Quantum Max Cut on a wheel of 8 with spokes to alternate sites, with weights

On 9 qubits, hᵢⱼ = (1 − SWAPᵢⱼ)/2 projects on a singlet. Bound the top eigenvalue λ of Σ w hᵢⱼ over the 12 edges:
w = 2 on 1–2, 1–8, 2–3, 3–4, 4–5, 5–6, 6–7, 7–8
w = 1 on 1–9, 3–9, 5–9, 7–9

Bounds are rounded outwards (lower ones down, upper ones up). Percentages come from the printed bounds, and the share of λ that the matching achieves is rounded down.

Any state's score bounds λ from below. A maximum cut, {1,3,5,7} | {2,4,6,8,9}, takes every edge, and scores 20/2 as a product state. Singlets on the matching 1–8, 2–3, 4–5, 6–7 leave 1/4 on the other edges, and score 8 + 12/4 = 11.

From above, a star of d edges has Σh ≤ (d+1)/2, so the positive parts of 2⟨h⟩ − 1 form a fractional matching. Its dual, yᵢ + yⱼ ≥ w with y = 1 on {1…8} (0 elsewhere), gives λ ≤ (20 + 8)/2 = 14.

Squares of Hermitian operators are nonnegative, and expand by h² = h and {hᵢⱼ, hᵢₖ} = (hᵢⱼ + hᵢₖ − hⱼₖ)/2. Images are under the 8 symmetries generated by (2 8)(3 7)(4 6) and (1 3)(4 8)(5 7).
  (5 − 3(h₁₂ + h₁₈) − h₁₉)² = 25 − 15(h₁₂ + h₁₈) − 6h₁₉ − 4.5h₂₈ − 1.5(h₂₉ + h₈₉), weight 4, 4 images
  (7 − 4(h₁₂ + h₁₈) − 2h₁₉)² = 49 − 28(h₁₂ + h₁₈) − 16h₁₉ − 8h₂₈ − 4(h₂₉ + h₈₉), weight 3, 4 images
The weighted sum is ≥ 0, with constant 4×4×25 + 4×3×49 = 988. Dropping non-edges, each coefficient of −h should reach 72w:
  8 edges like 1–2: 4×15 + 3×28 = 144
  1–9, 3–9, 5–9, 7–9: 4×6 + 3×16 = 72
So λ ≤ 988/72 < 13.7223.

Diagonalization certifies 13.16176 ≤ λ ≤ 13.16177. Measured from the lower end, the stars are 6.4% off and these squares 4.3%. At level k of a hierarchy, a semidefinite program finds the best sum of squares of degree-k polynomials in Paulis or swaps:
  Pauli level 1 (8 moments): λ ≤ 20.0001, 52% off
  swap level 1 (67 moments): λ ≤ 13.3091, 1.1% off
  Pauli level 2 (67 moments, 0.1 s): λ ≤ 13.1861, 0.18% off
  swap level 1 plus products of two edges (171 moments, 0.2 s): λ ≤ 13.16177, <0.001% off

Uncertified ⟨h⟩ at swap level 1 (in brackets, the top eigenstate), for one edge of each symmetry class: 0.69 (0.68) on 1–2, 0.56 (0.57) on 1–9.

Total spin 9/2 scores 0. For each lower total spin S, the top eigenvalue, and its bound from swap level 1 with ⟨hS²⟩ = S(S+1)⟨h⟩ imposed:
  S = 7/2, irrep [8,1], dimension 9 − 1 = 8: 4.5; bound 4.553
  S = 5/2, irrep [7,2], dimension 36 − 9 = 27: 8.454; bound 8.773
  S = 3/2, irrep [6,3], dimension 84 − 36 = 48: 11.486; bound 11.742
  S = 1/2, irrep [5,4], dimension 126 − 84 = 42: 13.162; bound 13.307
Only S = 1/2 has a bound reaching λ.

By the printed squares alone, the matching achieves 11/13.7223 ≥ 80.1% of λ.